Raising a lower bound a few operators at a time: one N=S bond of the molecule ON=S, with one electron added

The molecule HNOS (SMILES ON=S). Bond lengths in Å: N–S 1.55. We keep 4 electrons in 4 localized RHF/6-31G* orbitals, and freeze the other 28. Filled in the mean field: 1 = σ(N–S), 2 = π(N–S). Empty: 3 = π*(N–S), 4 = σ*(N–S).

Let a_p and b_p remove an up and a down electron from orbital p, and E_pq = a_p†a_q + b_p†b_q. Then H = Σ h_pq E_pq + ½ Σ (pq|rs) (E_pq E_rs − δ_qr E_ps) is defined by these rounded integrals, with h_pq = h_qp and (pq|rs) = (qp|rs) = (rs|pq). Any others are set to zero. That can drop small repulsion integrals, apart from their mean field, which we add to h. With that and the rounding, this H is only a model of the active space. Energies are in millihartree.
h11 = −2786, h22 = −1868, h33 = −1643, h44 = −1506, h14 = −166, h23 = −189
(11|11) = 790, (11|22) = 500, (11|33) = 507, (11|44) = 593, (22|22) = 438, (22|33) = 431, (22|44) = 441, (33|33) = 486, (33|44) = 447, (44|44) = 522
(12|12) = 54, (13|13) = 27, (14|14) = 133, (23|23) = 132, (24|24) = 27, (34|34) = 28
(11|14) = 112, (11|23) = 95, (22|14) = 24, (22|23) = 23, (33|14) = 81, (33|23) = 92, (44|14) = 51, (44|23) = 35
(12|13) = 24, (12|24) = −6, (12|34) = 34, (13|24) = 18, (13|34) = 18, (14|23) = 100

Here we add one electron, and keep the same orbitals and geometry.

E₀ is the lowest energy of this finite-basis H for N↑ = 3 up and N↓ = 2 down electrons. Write u_p = a_p†a_p and d_p = b_p†b_p for the occupations. ⟨H⟩ is linear in the moments, the expectation values of normal-ordered products, which make up the reduced density matrices (RDMs). As H is real, we can take the state to be real, so that a product and its adjoint have the same moment. Minimizing ⟨H⟩ over all values of the moments that meet a chosen set of necessary conditions is a semidefinite program, and gives a lower bound (the variational 2-RDM method, or bootstrap).

The N-representability conditions that we impose are:
- Sum rules: ⟨(N↑ − 3)X⟩ = ⟨(N↓ − 2)X⟩ = 0, where X is 1, a_p†a_q or b_p†b_q.
- Box bounds: a product of occupations has a moment between 0 and 1, and any other moment is within ±0.5.
- ⟨A†A⟩ ≥ 0 for each single operator A that is a product of one or two creators or annihilators.
- The square O†O has ⟨O†O⟩ ≥ 0 for every real combination O of the operators in a chosen basis, so that their moment matrix ⟨A†B⟩ is positive semidefinite. It has a block for each way of changing N↑ and N↓: a†a (with b†b and 1), a†b, b†a, aa, ba, bb, a†a†, a†b†, b†b†, a, b, a† and b†. Complete blocks give the P (pair), Q (hole pair) and G (particle–hole) conditions.

This H is small enough to diagonalize, so we do that first. To make a trial state, we take the main kets of the exact lowest state, and optimize and round their amplitudes. This trial state, which we don't normalize, gives an upper bound. In its kets, pq creates the singlet pair a_p†b_q† + a_q†b_p†, pp creates a_p†b_p†, and a lone p creates a_p†.
ψ = 100|11 22 3⟩ + 22|11 33 2⟩ − 6|22 44 3⟩ − 3|14 22 3⟩ + 3|14 33 2⟩ + 3|22 34 1⟩ − 2|11 44 3⟩ − 2|12 33 4⟩ − 2|33 44 2⟩
Its energy is U ≈ −6158.502, and its correlation energy, counted from the determinant of its most occupied natural orbitals, is 18.1. The orbitals hold 1.98, 1.95, 1.05 and 0.02 electrons. By the gap we mean U minus the lower bound, and by a gain or loss a rise or fall of the lower bound. We also solve with complete blocks beforehand, and use that bound and E₀ to judge our progress and decide when to stop.

We start with the operators that come nearest to annihilating ψ, those whose ⟨A†A⟩ in ψ is under 0.1 times its average over all states with this number and spin:
Block a†a: a1†a2, a1†a3, a1†a4, a2†a1, a2†a3, a2†a4, a3†a1, a3†a2, a3†a4, u4, b1†b2, b1†b3, b1†b4, b2†b4, b3†b4, d4
Block a†b: all but a4†b1, a4†b2 and a4†b3
Block b†a: b1†a1, b1†a2, b1†a3, b1†a4, b2†a4, b3†a4, b4†a4
Block aa: a4a1, a4a2, a4a3
Block ba: b4a1, b4a2, b4a3, b1a4, b2a4, b3a4, b4a4
Block bb: all but b2b1 and b3b1
Block a†b†: all but a4†b2†, a4†b3† and a4†b4†
Block b†b†: all but b2†b4† and b3†b4†
Block a: a4
Block b: b4
Block a†: all but a4†
Block b†: b1†, b2†
The bound is then −7052.

At each step we look for single operators or small groups that would rule out the current minimizer, and shortlist them, mainly by cheap estimates that use ψ. We try each candidate by solving again, and keep the one that raises the bound most per operator. Those that we show or work through are picked afterwards: the winner, and a sample that favours large gains and violations. Choices are made before rounding, and ties or very near ties are broken arbitrarily. Gains, losses and computed bounds follow from the rounded gaps, so a very small gain or loss shows as zero. Moments, matrix entries, weights and other diagnostics are each rounded from unrounded values, so they can disagree in the last digits, or show as zero when small. Numbers are computed in floating point unless they are called proved. Proved bounds are rounded outwards, and the windows between them come from the printed numbers, as do percentages. By the minimizer we mean the optimal moments, taken near their analytic centre if they aren't unique.

In tables, O combines the new operators, and perhaps some already in the basis, so that its square has a negative average at the minimizer.

Steps 1 to 3, showing only what we keep:
step | gap | add | O | ⟨O†O⟩ | in ψ | gain
1 | 893 | a4†b1 | a2†b2 − a3†b3 + a4†b1 + a4†b4 | −2.0 | 0.85 | 321
2 | 572 | a4†b3 | a1†b3 − a4†b3 | −1.0 | 0.07 | 185
3 | 387 | a4†b2 | a1†b3 + a2†b4 − 0.8 a4†b2 | −1.0 | 0.50 | 190

The dual solution is a certificate: it writes ⟨H⟩ as the bound plus nonnegative terms, such as weighted squares. A term's slack is its value in ψ, so the slacks add up to the gap and show where the bound, or ψ, falls short. In a tight certificate, an operator's square can therefore have a large weight only if the operator nearly annihilates ψ. A certificate's split into squares isn't unique, so squares that we quote in different places can come from different splits.

Step 4. The gap is 196.5. We try 36 candidates, and show 6.
Terms with most slack, taking at most one from each block: 164(0.5 − ⟨b1†b2†b4b3⟩) has 77; 132(0.5 − ⟨b1†b3†b4b2⟩) has 68.
The off-diagonal moments that lower the minimizer's energy most, relative to ψ, are ⟨b1†b2†b4b3⟩ = 0.5 (0.03 in ψ; coefficient −164 in ⟨H⟩, counting every term with this moment), ⟨b1†b3†b4b2⟩ = 0.5 (−0.02 in ψ; coefficient −132 in ⟨H⟩) and ⟨d3b1†b4⟩ = −0.5 (0.01 in ψ; coefficient 126 in ⟨H⟩).
add | O | ⟨O†O⟩ | in ψ | gain
b3†b2 | b1†b4 + 0.4 b3†b2 | −0.25 | 0.14 | 68.8
b2b1 | b4b3 − 0.4 b2b1 | −0.25 | 0.13 | 82.1
b3b1 | b3b1 − b4b2 | −1.0 | 0.09 | 96.9
a4†b2† | a3†b1† + 0.7 a4†b2† | −0.10 | 0.015 | 4.5
b2†b4† | b1†b3† − b2†b4† | −1.0 | 0.09 | 96.9
b3†b4† | b1†b2† − 0.4 b3†b4† | −0.25 | 0.13 | 82.1
We keep b3b1, which takes a pair from σ(N–S) and π*(N–S).

Step 5. The gap is 99.6. We try 34 candidates, and show 8.
Terms with most slack: 164(0.5 − ⟨b1†b2†b4b3⟩) has 77.
(a) The minimizer has ⟨b1†b2†b4b3⟩ = 0.5 (0.03 in ψ; coefficient −164 in ⟨H⟩), ⟨d1d2⟩ = 0.91 and ⟨d3d4⟩ = 0.00. For O = b4b3 − 0.4 b2b1,
⟨O†O⟩ = ⟨d3d4⟩ + 0.16⟨d1d2⟩ − 0.8⟨b1†b2†b4b3⟩ = 0.00 + 0.15 − 0.40 = −0.25, against 0.13 in ψ.
Adding b2b1 would constrain ⟨b1†b2†b4b3⟩, whose box-bound term has slack 77. It gains 78.8.
(b) The minimizer has ⟨d2⟩ = 0.91, ⟨d3⟩ = 0.06, ⟨d1d3⟩ = 0.06 and ⟨d2d4⟩ = 0.01. For O = b1†b3 − 0.4 b4†b2,
⟨O†O⟩ = [⟨d3⟩ − ⟨d1d3⟩] + 0.16[⟨d2⟩ − ⟨d2d4⟩] − 0.8⟨b1†b2†b4b3⟩ = 0.00 + 0.14 − 0.40 = −0.26, against 0.13 in ψ.
Adding b4†b2 would constrain ⟨b1†b2†b4b3⟩, whose box-bound term has slack 77. It gains 59.4.
Gains from other candidates: the constant → 1.0; d2 → 1.0; b3†b1 → 64.3; b4†a3 → 0.9; a4†b2† → 4.2; b3†b4† → 65.1.
We keep b2b1, which takes a pair from σ(N–S) and π(N–S).

Step 6. The gap is 20.82. We try 22 candidates.
Terms with most slack: the square of a1†b4 + 0.31 a3†b2 + 0.23 a1†b1 − 0.17 a2†b2 + … with weight 687 has 6; the square of b4b3 + 0.81 b4b2 − 0.25 b3b1 − 0.22 b2b1 with weight 373 has 3.3; the square of a1†b4† + 0.48 a1†b1† + 0.34 a4†b1† + 0.3 a2†b3† + … with weight 468 has 1.9.
Off the diagonal, the energy is lowered most by ⟨b2†b3⟩ = −0.15 (−0.21 in ψ; coefficient −378 in ⟨H⟩), ⟨a1†b1†b4a4⟩ = −0.12 (−0.06 in ψ; coefficient 266 in ⟨H⟩) and ⟨b1†b2†b4b3⟩ = 0.12 (0.03 in ψ; coefficient −164 in ⟨H⟩).
As a check, we then solve for each operator not yet in block a†a, with these gains: the constant → 0.00; u1 → 0.00; u2 → 0.00; u3 → 0.00; a4†a1 → 0.00; a4†a2 → 0.30; a4†a3 → 0.77; d1 → 0.00; b2†b1 → 2.25; d2 → 0.00; b2†b3 → 0.00; b3†b1 → 2.18; b3†b2 → 2.71; d3 → 0.27; b4†b1 → 0.19; b4†b2 → 0.06; b4†b3 → 0.07.
And for each not yet in block b†a: b2†a1 → 0.00; b2†a2 → 0.37; b2†a3 → 1.28; b3†a1 → 0.00; b3†a2 → 0.00; b3†a3 → 0.00; b4†a1 → 0.01; b4†a2 → 0.00; b4†a3 → 0.00.
And for each not yet in block a†b†: a4†b2† → 2.25; a4†b3† → 2.24; a4†b4† → 0.31.
The best of these is also the best of our candidates. We keep b3†b2, which moves an electron from π(N–S) to π*(N–S).

If a square averages to −v at the minimizer, forcing it up to zero should raise the bound by about kv²/2, where k is its stiffness. A new operator often gains more than that, since it allows other squares too. One extra solve gives the stiffness of every square: 1/k = gᵀ(∇²Φ)⁻¹g, where g is the gradient of that average with respect to the independent moments, and Φ = −μ Σ log det is the interior-point solver's barrier, summed over the blocks and scalar inequalities, at the central path's point with μ = gap/200. These estimates can be a poor guide, so we leave them out at steps where box bounds account for much of the gap, and out of a step's table, or its set of worked examples, if that has an estimate far above the gap.

Step 7. The gap is 18.11. We try 28 candidates, and show 10.
(a) The minimizer has ⟨b1†b2†b4b3⟩ = 0.10 (0.03 in ψ; coefficient −164 in ⟨H⟩) and ⟨a1†b1†b4a4⟩ = −0.12 (−0.06 in ψ; coefficient 266 in ⟨H⟩). For A = b1†b4, B = a4†a1, C = d1 and D = b3†b2,
⟨A†A⟩ = ⟨d4⟩ − ⟨d1d4⟩ = 0.0152
⟨A†B⟩ = ⟨a1†b1†b4a4⟩ = −0.115, ⟨B†B⟩ = ⟨u1⟩ − ⟨u1u4⟩ = 0.97
⟨A†C⟩ = ⟨b1†b4⟩ = −0.053, ⟨B†C⟩ = ⟨d1a1†a4⟩ = −0.05, ⟨C†C⟩ = ⟨d1⟩ = 0.98
⟨A†D⟩ = −⟨b1†b2†b4b3⟩ = −0.095, ⟨B†D⟩ = ⟨a1†b3†b2a4⟩ = 0.01, ⟨C†D⟩ = ⟨d1b2†b3⟩ = −0.17, ⟨D†D⟩ = ⟨d2⟩ − ⟨d2d3⟩ = 0.96
So O = A + 0.1B + 0.1C + 0.1D has ⟨O†O⟩ = −0.013, against 0.0052 in ψ.
Adding a4†a1 and d1 would give the enlarged matrix the lowest eigenvalue −0.019, whose eigenvector's square has stiffness 42000, which suggests a gain of 7.6. They gain 8.61, and separately they gain 3.09 and 3.56.
(b) The minimizer has ⟨u4⟩ = 0.026 (0.009 in ψ) and ⟨u2u3⟩ = 0.991 (0.998 in ψ). For A = a1†a4† and B = a2†a3†,
⟨A†A⟩ = 1 − ⟨u1⟩ − ⟨u4⟩ + ⟨u1u4⟩ = 0
⟨A†B⟩ = ⟨a1†a4†a3a2⟩ = −0.0030, ⟨B†B⟩ = 1 − ⟨u2⟩ − ⟨u3⟩ + ⟨u2u3⟩ = 0
So O = A + B has ⟨O†O⟩ = −0.0060, against 0 in ψ.
Adding a1†a4† and a2†a3† would give eigenvalue −0.0030 and stiffness 9800, so we expect 0.04. They gain 0.06.
Gains from other candidates: the constant → 3.41; u1 → 3.43; u3 → 3.40; a4†a1, d1 and b2†b3 → 10.01; b2†b1 → 1.89; d2 and b4†b1 → 6.90; b2†a3 → 0.99; a4†b2† → 1.89.
We keep a4†a1 and d1. To see why b1†b4 and a4†a1 go together, note that b1†b4|22 44 3⟩ = a4†a1|11 22 3⟩. These kets have amplitudes −6 and 100 in ψ, so they cancel in b1†b4 + 0.06 a4†a1. Its square averages to 0.0043 in ψ, against 0.0080 for b1†b4 alone. The new certificate has a4†a1 in the square of b1†b4 + 0.49 a1†a4 + 0.21 a2†a3 + 0.09 a4†a1 + …, with weight 668, and its cross terms with a4†a1 supply 118 of the coefficient 266 of ⟨a1†b1†b4a4⟩ in ⟨H⟩.

Step 8. The gap is 9.50. We try 26 candidates, and show 7.
(a) The minimizer has ⟨a3†b1†b2a4⟩ = −0.11 (−0.01 in ψ; coefficient 68 in ⟨H⟩). For A = a3†b1† and B = a4†b2†,
⟨A†A⟩ = 1 − ⟨u3⟩ − ⟨d1⟩ + ⟨u3d1⟩ = 0.00
⟨A†B⟩ = ⟨a3†b1†b2a4⟩ = −0.11, ⟨B†B⟩ = 1 − ⟨u4⟩ − ⟨d2⟩ + ⟨u4d2⟩ = 0.04
So O = A + 0.8B has ⟨O†O⟩ = −0.15, against 0.021 in ψ.
Adding a4†b2† would give eigenvalue −0.093 and stiffness 850, so we expect 3.7. It gains 3.39.
(b) The minimizer has ⟨a3†b1†b2a4⟩ = −0.11 (−0.01 in ψ; coefficient 68 in ⟨H⟩), ⟨u4⟩ = 0.03, ⟨d1⟩ = 0.99, ⟨u3u4⟩ = 0.01 and ⟨d1d2⟩ = 0.95. For O = a3†a4 + 0.9 b2†b1,
⟨O†O⟩ = [⟨u4⟩ − ⟨u3u4⟩] + 0.81[⟨d1⟩ − ⟨d1d2⟩] + 1.8⟨a3†b1†b2a4⟩ = 0.020 + 0.032 − 0.198 = −0.146, against 0.029 in ψ.
Adding b2†b1 would give eigenvalue −0.084 and stiffness 1100, so we expect 3.9. It gains 3.30.
Gains from other candidates: b2†b3 → 1.40; b4†b1 → 1.13; b2†a3 → 2.79; a1†a4† and a2†a3† → 0.15; a4†b3† → 1.31.
We keep a4†b2†, which puts a pair into π(N–S) and σ*(N–S).

Step 9. The gap is 6.11. We try 22 candidates, and show 9.
Terms with most slack: the square of a1†b2 − 0.85 a4†b3 − 0.32 a1†b3 − 0.19 a4†b2 + … with weight 155 has 1.6; the square of b1†b4 + 0.52 a1†a4 − 0.23 d4 + 0.19 a2†a3 + … with weight 649 has 1.6.
(a) The minimizer has ⟨u1d1⟩ = 0.980 (0.988 in ψ) and ⟨a1†b1†b4a4⟩ = −0.091 (−0.061 in ψ; coefficient 266 in ⟨H⟩). For A = a1†b1† and B = a4†b4†,
⟨A†A⟩ = 1 − ⟨u1⟩ − ⟨d1⟩ + ⟨u1d1⟩ = 0.0044
⟨A†B⟩ = ⟨a1†b1†b4a4⟩ = −0.091, ⟨B†B⟩ = 1 − ⟨u4⟩ − ⟨d4⟩ + ⟨u4d4⟩ = 0.98
So O = A + 0.1B has ⟨O†O⟩ = −0.0040, against 0.0015 in ψ.
Adding a4†b4† would give eigenvalue −0.0051 and stiffness 100000, so we expect 1.3. It gains 1.66.
(b) The minimizer has ⟨a2†b1†b2a4⟩ = 0.002 (−0.004 in ψ; coefficient −12 in ⟨H⟩) and ⟨u4⟩ = 0.015 (0.009 in ψ). For A = a4†b2†, B = a2†b1† and C = a4†b3†,
⟨A†A⟩ = 1 − ⟨u4⟩ − ⟨d2⟩ + ⟨u4d2⟩ = 0.038
⟨A†B⟩ = ⟨a2†b1†b2a4⟩ = 0.002, ⟨B†B⟩ = 1 − ⟨u2⟩ − ⟨d1⟩ + ⟨u2d1⟩ = 0.000
⟨A†C⟩ = −⟨b2†b3⟩ + ⟨u4b2†b3⟩ = 0.197, ⟨B†C⟩ = ⟨a2†b1†b3a4⟩ = −0.024, ⟨C†C⟩ = 1 − ⟨u4⟩ − ⟨d3⟩ + ⟨u4d3⟩ = 0.94
So O = A − 0.8B − 0.2C has ⟨O†O⟩ = −0.014, against 0.0029 in ψ.
Adding a4†b3† would give eigenvalue −0.010 and stiffness 8100, so we expect 0.41. It gains 1.01.
(c) The minimizer has ⟨u4d1⟩ = 0.010 (0.004 in ψ) and ⟨a1†b1†b4a4⟩ = −0.091 (−0.061 in ψ; coefficient 266 in ⟨H⟩). For A = b1†a4 and B = b4†a1,
⟨A†A⟩ = ⟨u4⟩ − ⟨u4d1⟩ = 0.0054
⟨A†B⟩ = −⟨a1†b1†b4a4⟩ = 0.091, ⟨B†B⟩ = ⟨u1⟩ − ⟨u1d4⟩ = 0.98
So O = A − 0.1B has ⟨O†O⟩ = −0.0030, against 0.0027 in ψ.
Adding b4†a1 would give eigenvalue −0.0036 and stiffness 36000, so we expect 0.23. It gains 0.33.
Gains from other candidates: the constant → 0.52; u3 → 0.33; b2†b3 → 1.72; b4†b1 → 1.43; b4†b2 → 0.03; a1†a4† and a2†a3† → 0.10.
We keep b2†b3, which moves an electron from π*(N–S) to π(N–S).

Step 10. The gap is 4.39. We try 23 candidates, and show 9.
Terms with most slack: the square of b1†b4 + 0.46 a1†a4 + 0.21 a2†a3 + 0.2 b2†b3 + … with weight 698 has 1.3; the square of a1†b2 − 0.76 a4†b3 − 0.38 a1†b3 + 0.21 a2†b4 + … with weight 106 has 1.0; the square of a1†b4† + 0.75 a2†b3† + 0.52 a1†b1† + 0.31 a2†b2† + … with weight 293 has 0.5.
(a) The minimizer has ⟨u4d1⟩ = 0.010 (0.004 in ψ) and ⟨a1†b1†b4a4⟩ = −0.082 (−0.061 in ψ; coefficient 266 in ⟨H⟩). For A = b1†a4, B = b4†a1 and C = b3†a3,
⟨A†A⟩ = ⟨u4⟩ − ⟨u4d1⟩ = 0.0048
⟨A†B⟩ = −⟨a1†b1†b4a4⟩ = 0.082, ⟨B†B⟩ = ⟨u1⟩ − ⟨u1d4⟩ = 0.99
⟨A†C⟩ = −⟨a3†b1†b3a4⟩ = 0.040, ⟨B†C⟩ = −⟨a1†b3†b4a3⟩ = 0.00, ⟨C†C⟩ = ⟨u3⟩ − ⟨u3d3⟩ = 0.95
So O = A − 0.1B − 0.04C has ⟨O†O⟩ = −0.0034, against 0.0020 in ψ.
Adding b3†a3 and b4†a1 would give eigenvalue −0.0037 and stiffness 37000, so we expect 0.25. They gain 0.27, and separately they gain 0.00 and 0.08.
(b) The minimizer has ⟨a1†b1†b4a4⟩ = −0.082 (−0.061 in ψ; coefficient 266 in ⟨H⟩) and ⟨u1u4⟩ = 0.005 (0.002 in ψ). For A = a1†a4, B = b4†b1, C = b3†b2 and D = d1,
⟨A†A⟩ = ⟨u4⟩ − ⟨u1u4⟩ = 0.0092
⟨A†B⟩ = ⟨a1†b1†b4a4⟩ = −0.0816, ⟨B†B⟩ = ⟨d1⟩ − ⟨d1d4⟩ = 0.99
⟨A†C⟩ = ⟨a1†b2†b3a4⟩ = −0.055, ⟨B†C⟩ = −⟨b1†b3†b4b2⟩ = 0.02, ⟨C†C⟩ = ⟨d2⟩ − ⟨d2d3⟩ = 0.95
⟨A†D⟩ = ⟨d1a1†a4⟩ = −0.025, ⟨B†D⟩ = 0, ⟨C†D⟩ = ⟨d1b2†b3⟩ = −0.20, ⟨D†D⟩ = ⟨d1⟩ = 0.99
So O = A + 0.1B + 0.06C + 0.04D has ⟨O†O⟩ = −0.0015, against 0.0017 in ψ.
Adding b4†b1 would give eigenvalue −0.0060 and stiffness 77000, so we expect 1.4. It gains 2.11.
Gains from other candidates: u3 → 0.33; d2 → 0.20; b3†b1 → 0.33; b4†b2 → 0.16; a1†a4† and a2†a3† → 0.08; a4†b3† → 0.71; a4†b4† → 1.42.
We keep b4†b1, which moves an electron from σ(N–S) to σ*(N–S). Note that a1†a4|22 44 3⟩ = b4†b1|11 22 3⟩. These kets have amplitudes −6 and 100 in ψ, so they cancel in a1†a4 + 0.06 b4†b1. Its square averages to 0.0033 in ψ, against 0.0070 for a1†a4 alone. The new certificate has b4†b1 in the square of a1†a4 + 0.49 b1†b4 + 0.47 b2†b3 + 0.09 b4†b1 + …, with weight 515, and its cross terms with b4†b1 supply 96 of the coefficient 266 of ⟨a1†b1†b4a4⟩ in ⟨H⟩.

Step 11. The gap is 2.278. We try 22 candidates, and show 12.
Terms with most slack: the square of a1†b4† + 0.87 a2†b3† + 0.81 a1†b1† + 0.46 a2†b2† + … with weight 120 has 0.42; the square of a3†b3 + 0.81 a2†b3 − 0.62 a4†b4 + 0.62 a1†b4 + … with weight 144 has 0.32; the square of a1†a4 + 0.64 b1†b4 + 0.44 b2†b3 − 0.17 u4 + … with weight 528 has 0.25.
(a) The minimizer has ⟨u1d1⟩ = 0.982 (0.988 in ψ). For A = a1†b1† and B = a4†b4†,
⟨A†A⟩ = 1 − ⟨u1⟩ − ⟨d1⟩ + ⟨u1d1⟩ = 0.0002
⟨A†B⟩ = ⟨a1†b1†b4a4⟩ = −0.068, ⟨B†B⟩ = 1 − ⟨u4⟩ − ⟨d4⟩ + ⟨u4d4⟩ = 0.98
So O = A + 0.07B has ⟨O†O⟩ = −0.0045, against 0.00011 in ψ.
Adding a4†b4† would give eigenvalue −0.0074 and stiffness 51000, so we expect 1.4. It gains 1.231.
(b) The minimizer has ⟨a2†b1†b2a4⟩ = 0.004 (−0.004 in ψ; coefficient −12 in ⟨H⟩) and ⟨a2†b1†b3a4⟩ = −0.033 (−0.019 in ψ; coefficient 36 in ⟨H⟩). For A = a2†a4, B = b2†b1 and C = b3†b1,
⟨A†A⟩ = ⟨u4⟩ − ⟨u2u4⟩ = 0.003
⟨A†B⟩ = ⟨a2†b1†b2a4⟩ = 0.004, ⟨B†B⟩ = ⟨d1⟩ − ⟨d1d2⟩ = 0.053
⟨A†C⟩ = ⟨a2†b1†b3a4⟩ = −0.033, ⟨B†C⟩ = −⟨d1b2†b3⟩ = 0.213, ⟨C†C⟩ = ⟨d1⟩ − ⟨d1d3⟩ = 0.94
So O = A − 0.8B + 0.2C has ⟨O†O⟩ = −0.013, against 0.0026 in ψ.
Adding b2†b1 and b3†b1 would give eigenvalue −0.010 and stiffness 5400, so we expect 0.27. They gain 0.637, and separately they gain 0.348 and 0.424.
(c) The minimizer has ⟨u4d1⟩ = 0.009 (0.004 in ψ) and ⟨a3†b1†b3a4⟩ = −0.051 (−0.028 in ψ; coefficient 36 in ⟨H⟩). For A = b1†a4, B = b4†a1 and C = b3†a3,
⟨A†A⟩ = ⟨u4⟩ − ⟨u4d1⟩ = 0.0053
⟨A†B⟩ = −⟨a1†b1†b4a4⟩ = 0.068, ⟨B†B⟩ = ⟨u1⟩ − ⟨u1d4⟩ = 0.99
⟨A†C⟩ = −⟨a3†b1†b3a4⟩ = 0.051, ⟨B†C⟩ = −⟨a1†b3†b4a3⟩ = 0.00, ⟨C†C⟩ = ⟨u3⟩ − ⟨u3d3⟩ = 0.94
So O = A − 0.07B − 0.05C has ⟨O†O⟩ = −0.0021, against 0.00091 in ψ.
Adding b3†a3 and b4†a1 would give eigenvalue −0.0029 and stiffness 43000, so we expect 0.18. They gain 0.233, and separately they gain 0.000 and 0.004.
Gains from other candidates: the constant → 0.472; a4†a2 → 0.011; d2 → 0.533; d3 → 0.141; b4†b3 → 0.354; b2†a2, b3†a2 and b3†a3 → 0.175; b2†a2, b3†a2 and b4†a1 → 0.296; a1†a4† and a2†a3† → 0.113; a4†b3† → 0.383.
We keep a4†b4†, which puts a pair into σ*(N–S). Note that a1†b1†|22 44 3⟩ = a4†b4†|11 22 3⟩. These kets have amplitudes −6 and 100 in ψ, so they cancel in a1†b1† + 0.06 a4†b4†. Its square averages to 0.000044 in ψ, against 0.0038 for a1†b1† alone. The new certificate has a4†b4† in the square of a1†b1† + 0.5 a2†b2† + 0.25 a3†b3† + 0.09 a4†b4† + …, with weight 335, and its cross terms with a4†b4† supply 59 of the coefficient 266 of ⟨a1†b1†b4a4⟩ in ⟨H⟩.

Step 12. The gap is 1.047. We try 22 candidates.
Terms with most slack: the square of a1†a4 + 0.77 b1†b4 + 0.32 b2†b3 + 0.15 d1 + … with weight 588 has 0.23; the square of a3†b3 + 0.93 a2†b3 + 0.35 a1†b4 − 0.18 a2†b2 + … with weight 176 has 0.13.
As a check, we then solve for each operator not yet in block a†a, with these gains: the constant → 0.046; u1 → 0.022; u2 → 0.005; u3 → 0.018; a4†a2 → 0.006; a4†a3 → 0.050; b2†b1 → 0.237; d2 → 0.098; b3†b1 → 0.338; d3 → 0.099; b4†b2 → 0.131; b4†b3 → 0.174.
And for each not yet in block a†b†: a4†b3† → 0.341.
The best of these is also the best of our candidates. We keep a4†b3†, which puts a pair into π*(N–S) and σ*(N–S).

Step 13. The gap is 0.706. We try 22 candidates, and show 12.
(a) The minimizer has ⟨b1†b2†b4b3⟩ = 0.041 (0.029 in ψ; coefficient −164 in ⟨H⟩) and ⟨d2d4⟩ = 0.0076 (0.0068 in ψ). For A = b2†b4, B = b3†b4, C = b3†b1 and D = a4†a2,
⟨A†A⟩ = ⟨d4⟩ − ⟨d2d4⟩ = 0.00215
⟨A†B⟩ = −⟨d4b2†b3⟩ = −0.0012, ⟨B†B⟩ = ⟨d4⟩ − ⟨d3d4⟩ = 0.0076
⟨A†C⟩ = ⟨b1†b2†b4b3⟩ = 0.0405, ⟨B†C⟩ = ⟨b1†b4⟩ − ⟨d3b1†b4⟩ = −0.058, ⟨C†C⟩ = ⟨d1⟩ − ⟨d1d3⟩ = 0.94
⟨A†D⟩ = ⟨a2†b2†b4a4⟩ = −0.032, ⟨B†D⟩ = ⟨a2†b3†b4a4⟩ = 0.007, ⟨C†D⟩ = ⟨a2†b3†b1a4⟩ = 0.00, ⟨D†D⟩ = ⟨u2⟩ − ⟨u2u4⟩ = 0.99
So O = A − 0.3B − 0.06C + 0.03D has ⟨O†O⟩ = −0.0012, against 0.00024 in ψ.
Adding a4†a2 and b3†b1 would give eigenvalue −0.0014 and stiffness 240000, so we expect 0.24. They gain 0.252, and separately they gain 0.014 and 0.061.
(b) The minimizer has ⟨u3d4⟩ = 0.00976 (0.0084 in ψ), ⟨u3⟩ = 0.9988, ⟨d1⟩ = 0.9902, ⟨d4⟩ = 0.0098, ⟨u3d1⟩ = 0.99008 and ⟨d1d4⟩ = 0. For O = u3 − d1 − d4,
⟨O†O⟩ = ⟨u3⟩ + ⟨d1⟩ + ⟨d4⟩ − 2⟨u3d1⟩ − 2⟨u3d4⟩ + 2⟨d1d4⟩ = 0.99880 + 0.99020 + 0.00980 − 1.98016 − 0.01952 + 0.00000 = −0.00088, against 0.00075 in ψ.
Adding u3 would give eigenvalue −0.00050 and stiffness 980000, so we expect 0.12. It gains 0.214.
Gains from other candidates: a4†a2 and b2†b1 → 0.215; a4†a2, b3†b1 and b4†b2 → 0.306; a4†a2, b3†b1 and b4†b3 → 0.290; a4†a3 → 0.009; a4†a3 and b4†b2 → 0.242; b2†b1 → 0.060; b4†b2 → 0.117; b4†b3 → 0.098; a1†a3† and a3†a4† → 0.039; a1†a4† and a2†a3† → 0.031.
We keep u3, which counts the up electrons in π*(N–S). Note that d1|11 22 3⟩ = u3|11 22 3⟩. So this ket of ψ is annihilated by d1 − u3. Its square averages to 0.008 in ψ, against 1.0 for d1 alone. The new certificate has u3 in the square of d4 − 0.95 u3 + 0.86 d1 − 0.16 b2†b3 − 0.07 b3†b2 + …, with weight 219, and its cross terms with u3 supply 97 of the coefficient 184 of ⟨u3b2†b3⟩ in ⟨H⟩.

Step 14. The gap is 0.492. We try 22 candidates, and show 7.
Slack in each block or other part of the certificate, leaving out any that rounds to zero: a†a 0.344, a†b 0.056, bb 0.041, a†b† 0.037, b†b† 0.014.
Terms with most slack: the square of a1†a4 + 0.85 b1†b4 + 0.3 b2†b3 + 0.21 u3 + … with weight 563 has 0.17.
add | lowest eigenvector of the enlarged matrix | eigenvalue −v | eigenvector's square in ψ | k | kv²/2 | gain
u1 | 0.6 d4 + 0.6 d1 − 0.3 u3 − 0.2 u1 + … | −0.00021 | 0.00020 | 2900000 | 0.064 | 0.088
a4†a2, b3†b1 | 0.9 b2†b4 − 0.3 b3†b4 − 0.3 a3†a4 − 0.2 a3†a1 + … | −0.00083 | 0.00020 | 520000 | 0.18 | 0.130
a4†a3, b4†b2 | 0.9 b1†b3 − 0.3 a2†a4 + 0.3 b1†b2 − 0.1 a2†a1 + … | −0.00084 | 0.00048 | 280000 | 0.10 | 0.115
d2 | 0.7 b2†b3 + 0.6 a1†a4 + 0.3 d2 − 0.2 d1 + … | −0.00025 | 0.00021 | 2000000 | 0.063 | 0.068
b4†b2 | 0.7 a2†a4 − 0.6 b1†b3 + 0.3 a2†a1 + 0.06 b4†b2 + … | −0.00033 | 0.00065 | 380000 | 0.021 | 0.033
a1†a2†, a1†a3† | 0.7 a1†a2† + 0.7 a1†a3† | −0.000065 | 0 | 540000 | 0.001 | 0.002
a1†a4†, a2†a3† | 0.7 a1†a4† + 0.7 a2†a3† | −0.00077 | 0 | 44000 | 0.013 | 0.011
We keep u1, which counts the up electrons in σ(N–S).

With 15 operators added, the bound is −6158.906 and the gap is 0.404. We stop here, because little is left to gain in this way.

To judge what completing one block would gain, we can add up kv²/2 over the negative eigenvectors that it would have at the last minimizer:
block | lowest eigenvalue | Σ kv²/2 | gain
a†a | −0.00072 | 0.15 | 0.210
b†a | 0 | 0 | 0.000
aa | 0.0019 | 0 | 0.000
ba | 0 | 0 | 0.000
a†a† | −0.00069 | 0.014 | 0.017
b†b† | 0 | 0 | 0.000
Completing every block, which gives all of P, Q and G, would leave a gap of 0.182. Adding the T1 and T2 conditions as well, ⟨O†O + OO†⟩ ≥ 0 for every cubic O, would leave 0.073.

To see which of the first 13 choices still matter, we take each out of the final basis in turn:
operators | gain when added | loss if removed now
a4†b1 | 321 | 0.143
a4†b3 | 185 | 0.845
a4†b2 | 190 | 0.077
b3b1 | 96.9 | 12.20
b2b1 | 78.8 | 0.857
b3†b2 | 2.71 | 10.85
a4†a1, d1 | 8.61 | 2.275
a4†b2† | 3.39 | 2.199
b2†b3 | 1.72 | 1.500
b4†b1 | 2.11 | 1.891
a4†b4† | 1.231 | 0.520
a4†b3† | 0.341 | 0.403
u3 | 0.214 | 0.285

The sum-of-squares certificate for the conditions that we chose, rounded to rational numbers and verified in exact arithmetic, proves E₀ ≥ −6158.906. These are some of its main squares:
weight | operator | slack
543 | a1†b1† − 0.34 a1†b4† + 0.33 a4†b1† + 0.17 a2†b2† + … | 0.013
520 | a1†a4 + 0.98 b1†b4 − 0.35 d4 + 0.27 b2†b3 + … | 0.169
218 | d1 + 0.97 d4 − 0.82 u3 − 0.53 a3†a2 + … | 0.097
111 | a4†b3 − 0.74 a2†b1 − 0.58 a3†b1 + 0.35 a1†b2 + … | 0.005
91 | b3b1 + 0.85 b4b2 + 0.16 b2b1 | 0.004
85 | a4†b2† + 0.91 a2†b4† + 0.72 a3†b4† − 0.53 a1†b2† + … | 0.005
Since a1†b1† puts an electron into the nearly full σ(N–S), it nearly annihilates ψ, and its square averages to only 0.0038 there.

With the trial state, we have proved −6158.906 ≤ E₀ ≤ −6158.501, a window of 0.405, or 2.2% of ψ's correlation energy. Our earlier diagonalization gave E₀ ≈ −6158.575, so the lower bound is off by 0.331 and the upper by 0.074.